Three-spin clusters in a Heisenberg magnet on an open chain of seven sites

Site i has spin sᵢ and spin vector Sᵢ (ħ = 1). Enclose the lowest eigenvalue E₀ of
  (a) H = S₁·S₂ + S₂·S₃ + S₃·S₄ + S₄·S₅ + S₅·S₆ + S₆·S₇, with all spins 1/2
  (b) H = S₁·S₂ + 2S₂·S₃ + 2S₃·S₄ + 2S₄·S₅ + 2S₅·S₆ + S₆·S₇, with all spins 1/2
  (c) H = S₁·S₂ + S₂·S₃ + 2S₃·S₄ + 2S₄·S₅ + S₅·S₆ + S₆·S₇, with all spins 1/2

Bounds are rounded outwards (lower ones down, upper ones up). Percentages come from the rounded numbers as printed.

(a) Giving each term its own lowest eigenvalue, E₀ ≥ −9/2. On the doublets of three spins ½, the swaps 2Sᵢ·Sⱼ + ½ act as reflections in mirrors 60° apart. So a cluster with couplings u, v, w has the levels −(u + v + w)/4 ± R/2, with R² = u² + v² + w² − uv − uw − vw, and a quartet at (u + v + w)/4. Split H into these parts:
  S₁·S₂ + S₂·S₃ has R² = 1 + 1 − 1 = 1, minimum −1
  S₃·S₄ + S₄·S₅ has R² = 1, minimum −1
  S₅·S₆ + S₆·S₇ has R² = 1, minimum −1
So E₀ ≥ −3.

For an upper bound, take a + b − c − d, where a = (1,2)(3,4)(5,6), b = (1,2)(4,5)(6,7), c = (2,3)(4,5)(6,7), d = (1,2)(3,4)(6,7) are products of singlets (↑↓ − ↓↑)/√2, with the free spin up. Between two of them, Sᵢ·Sⱼ is −3/4 or 3/4 times the overlap if their bonds link i to j in an odd or even number of steps, and otherwise 0. So
  ⟨a|H|a⟩ = (3/4)(−1 − 1 − 1) = −9/4
  ⟨a|b⟩ = 1/4, ⟨a|H|b⟩ = (3/16)(−1 − 1 − 1 − 1 − 1) = −15/16
  ⟨a|c⟩ = −1/8, ⟨a|H|c⟩ = (−3/32)(−1 − 1 − 1 − 1 − 1 − 1) = 9/16
  ⟨a|d⟩ = −1/2, ⟨a|H|d⟩ = (−3/8)(−1 − 1 − 1 − 1) = 3/2
  ⟨b|H|b⟩ = (3/4)(−1 − 1 − 1) = −9/4
  ⟨b|c⟩ = −1/2, ⟨b|H|c⟩ = (−3/8)(−1 − 1 − 1 − 1) = 3/2
  ⟨b|d⟩ = −1/2, ⟨b|H|d⟩ = (−3/8)(−1 − 1 − 1 − 1) = 3/2
  ⟨c|H|c⟩ = (3/4)(−1 − 1 − 1) = −9/4
  ⟨c|d⟩ = 1/4, ⟨c|H|d⟩ = (3/16)(−1 − 1 − 1 − 1 − 1) = −15/16
  ⟨d|H|d⟩ = (3/4)(−1 − 1 − 1) = −9/4
and ⟨H⟩ = [−9/4 + 2·(−15/16) − 2·(9/16) − 2·(3/2) − 9/4 − 2·(3/2) − 2·(3/2) − 9/4 + 2·(−15/16) − 9/4]/[1 + 2·(1/4) − 2·(−1/8) − 2·(−1/2) + 1 − 2·(−1/2) − 2·(−1/2) + 1 + 2·(1/4) + 1] = −61/22 ≤ −2.7727.

Hence −3 ≤ E₀ ≤ −2.7727, a gap of 8.2% of the trial energy's depth below the spectrum's mean (at 0). Numerically (uncertified) E₀ ≈ −2.8362, so the lower bound has 72% of the slack.

(b) Term by term, E₀ ≥ −15/2. Split H into these parts:
  S₁·S₂ + S₂·S₃ has R² = 1, minimum −1
  S₂·S₃ + S₃·S₄ has R² = 1, minimum −1
  S₃·S₄ + S₄·S₅ has R² = 1, minimum −1
  S₄·S₅ + S₅·S₆ has R² = 1, minimum −1
  S₅·S₆ + S₆·S₇ has R² = 1, minimum −1
The shared terms add up: 1 + 1 = 2 for S₂·S₃, S₃·S₄, S₄·S₅, S₅·S₆. So E₀ ≥ −5.

For an upper bound, take 4a − 3b − 2c + 2d, where a = (1,2)(3,4)(5,6), b = (2,3)(4,5)(6,7), c = (1,4)(2,3)(5,6), d = (1,2)(4,5)(6,7). So
  ⟨a|H|a⟩ = (3/4)(−1 − 2 − 2) = −15/4
  ⟨a|b⟩ = −1/8, ⟨a|H|b⟩ = (−3/32)(−1 − 2 − 2 − 2 − 2 − 1) = 15/16
  ⟨a|c⟩ = −1/2, ⟨a|H|c⟩ = (−3/8)(−1 − 2 − 2 − 2) = 21/8
  ⟨a|d⟩ = 1/4, ⟨a|H|d⟩ = (3/16)(−1 − 2 − 2 − 2 − 1) = −3/2
  ⟨b|H|b⟩ = (3/4)(−2 − 2 − 1) = −15/4
  ⟨b|c⟩ = 1/4, ⟨b|H|c⟩ = (3/16)(−2 − 2 − 2 − 1) = −21/16
  ⟨b|d⟩ = −1/2, ⟨b|H|d⟩ = (−3/8)(−1 − 2 − 2 − 1) = 9/4
  ⟨c|H|c⟩ = (3/4)(−2 − 2) = −3
  ⟨c|d⟩ = −1/8, ⟨c|H|d⟩ = (−3/32)(−1 − 2 − 2 − 2 − 2 − 1) = 15/16
  ⟨d|H|d⟩ = (3/4)(−1 − 2 − 1) = −3
and ⟨H⟩ = [16·(−15/4) − 24·(15/16) − 16·(21/8) + 16·(−3/2) + 9·(−15/4) + 12·(−21/16) − 12·(9/4) + 4·(−3) − 8·(15/16) + 4·(−3)]/[16 − 24·(−1/8) − 16·(−1/2) + 16·(1/4) + 9 + 12·(1/4) − 12·(−1/2) + 4 − 8·(−1/8) + 4] = −513/116 ≤ −4.4224.

Hence −5 ≤ E₀ ≤ −4.4224, a gap of 13% of the trial energy's depth below the spectrum's mean (at 0). Numerically E₀ ≈ −4.5827, so the lower bound has 72% of the slack.

(c) Term by term, E₀ ≥ −6. Split H into these parts:
  S₁·S₂ + S₂·S₃ has R² = 1, minimum −1
  2S₃·S₄ + 2S₄·S₅ has R² = 4 + 4 − 4 = 4, minimum −2
  S₅·S₆ + S₆·S₇ has R² = 1, minimum −1
So E₀ ≥ −4.

For an upper bound, take a + b − c − d, where a = (1,2)(3,4)(5,6), b = (1,2)(4,5)(6,7), c = (1,2)(3,4)(6,7), d = (2,3)(4,5)(6,7). So
  ⟨a|H|a⟩ = (3/4)(−1 − 2 − 1) = −3
  ⟨a|b⟩ = 1/4, ⟨a|H|b⟩ = (3/16)(−1 − 2 − 2 − 1 − 1) = −21/16
  ⟨a|c⟩ = −1/2, ⟨a|H|c⟩ = (−3/8)(−1 − 2 − 1 − 1) = 15/8
  ⟨a|d⟩ = −1/8, ⟨a|H|d⟩ = (−3/32)(−1 − 1 − 2 − 2 − 1 − 1) = 3/4
  ⟨b|H|b⟩ = (3/4)(−1 − 2 − 1) = −3
  ⟨b|c⟩ = −1/2, ⟨b|H|c⟩ = (−3/8)(−1 − 2 − 2 − 1) = 9/4
  ⟨b|d⟩ = −1/2, ⟨b|H|d⟩ = (−3/8)(−1 − 1 − 2 − 1) = 15/8
  ⟨c|H|c⟩ = (3/4)(−1 − 2 − 1) = −3
  ⟨c|d⟩ = 1/4, ⟨c|H|d⟩ = (3/16)(−1 − 1 − 2 − 2 − 1) = −21/16
  ⟨d|H|d⟩ = (3/4)(−1 − 2 − 1) = −3
and ⟨H⟩ = [−3 + 2·(−21/16) − 2·(15/8) − 2·(3/4) − 3 − 2·(9/4) − 2·(15/8) − 3 + 2·(−21/16) − 3]/[1 + 2·(1/4) − 2·(−1/2) − 2·(−1/8) + 1 − 2·(−1/2) − 2·(−1/2) + 1 + 2·(1/4) + 1] = −41/11 ≤ −3.7272.

Hence −4 ≤ E₀ ≤ −3.7272, a gap of 7.3% of the trial energy's depth below the spectrum's mean (at 0). Numerically E₀ ≈ −3.7869, so the lower bound has 78% of the slack.